Lowest level of an octomino with free and repulsive walls

· A B C
D E F ·
G H · ·

In the union of these 8 unit squares, a particle has the energy ∫|∇ψ|² + ∮αψ², so that ∂ψ/∂n + αψ = 0 on the boundary. Here α = 3 along the left of DG, the left of A and the bottom of C; and α = 0 (free, or Neumann) on every other wall. Bound the lowest eigenvalue λ, in the continuum. Also bound s = ∫ψ² over the walls with α = 3, for the normalized ground state.

Bounds are rounded outwards (lower ones down, upper ones up). Gaps and the bounds on s come from the printed numbers.

A constant ψ gives λ ≤ (3×4)/8 = 3/2. Along a straight run of squares, the energy per unit probability is at least the lowest level of an interval with the same length and end coefficients.

direction | runs | length | α at the ends | level ≥
along x | ABC, DEF | 3 | 0, 3 | 0.222
along x | GH | 2 | 0, 3 | 0.455
along y | AEH | 3 | 0, 0 | 0
along y | BF, DG | 2 | 0, 0 | 0
along y | C | 1 | 0, 3 | 1.421

No square's two runs are cheaper than A's, so slicing gives λ ≥ 0.222.

From above, try a piecewise bilinear ψ with these corner values:

 ·  4 14 13 12
 3  9 16 11  2
 4 14 18 19  ·
 4 15 19  ·  ·

Summed over A to H, ∫|∇ψ|² = (516 + 70 + 430 + 454 + 264 + 210 + 664 + 102)/6 = 1355/3 and ∫ψ² = (4416 + 6592 + 3448 + 2248 + 7440 + 9312 + 3412 + 9852)/36 = 11680/9. The integral of ψ² is 365/3 where α = 3. So λ ≤ 735/1168 ≤ 0.6293.

Hersch's method gives each shared edge its own number p, and adds p∫ψ² over that edge to the energy on one side and −p∫ψ² on the other, which changes nothing in total. Each square then separates into intervals with these Robin coefficients at their ends (α at walls), and λ is at least the lowest square's level. The table gives each interval's two coefficients and its ground state, with rounded constants and coordinates measured within the square, and adds up the exact levels, each rounded down.

square | x ends: ground state | y ends: ground state | level ≥
A | (3, −0.26): sin(0.995x + 0.32) | (−0.43, 0): cosh(0.707(1−y)) | 0.989 − 0.500 = 0.489
B | (0.26, 0.72): cos(0.931x − 0.27) | (−0.33, 0): cosh(0.608(1−y)) | 0.866 − 0.370 = 0.496
C | (−0.72, 0): cosh(0.965(1−x)) | (3, 0): cos(1.19(1−y)) | −0.931 + 1.421 = 0.490
D | (3, −0.47): sin(0.772x + 0.25) | (−0.1, 0): cosh(0.322(1−y)) | 0.596 − 0.104 = 0.492
E | (0.47, −0.21): cos(0.385x − 0.88) | (−0.02, 0.43): cos(0.593y + 0.034) | 0.148 + 0.352 = 0.500
F | (0.21, 0): cos(0.443(1−x)) | (0, 0.33): cos(0.545y) | 0.196 + 0.296 = 0.492
G | (3, −0.57): sin(0.627x + 0.21) | (0, 0.1): cos(0.311y) | 0.393 + 0.096 = 0.489
H | (0.57, 0): cos(0.690(1−x)) | (0, 0.02): cos(0.141y) | 0.476 + 0.019 = 0.495

Hence λ ≥ 0.489, set by A and G. Subdividing tightens this. Each row below uses the optimal p on its grid for the lower bound, and Rayleigh–Ritz with piecewise biquadratic functions for the upper one. Graded parts grow as 1:3:5:… from both ends.

parts per side | numbers p | functions | lower | upper | gap/upper | time
1 | 9 | 47 | 0.494 | 0.548 | 9.9% | 7 ms
2 equal | 50 | 157 | 0.513 | 0.540 | 5.0% | 10 ms
4 graded | 228 | 569 | 0.5274 | 0.5349 | 1.4% | 30 ms
8 graded | 968 | 2161 | 0.5320 | 0.5341 | 0.39% | 80 ms
16 graded | 3984 | 8417 | 0.53336 | 0.53388 | 0.097% | 0.3 s

If α = 3 is changed to β, the old ground state shows that the new level is at most 0.53388 + (β − 3)s.

β | lower | upper | hence
1.5 | 0.39553 | 0.39591 | s ≤ 0.0923
2.7 | 0.51325 | 0.51405 | s ≤ 0.0688
3.3 | 0.55033 | 0.55133 | s ≥ 0.0548
4.5 | 0.6026 | 0.6041 | s ≥ 0.0458

The best biquadratic trial state has s = 0.0619, with 34.7% along the left of A, 33.9% along the bottom of C and 31.4% along the left of DG.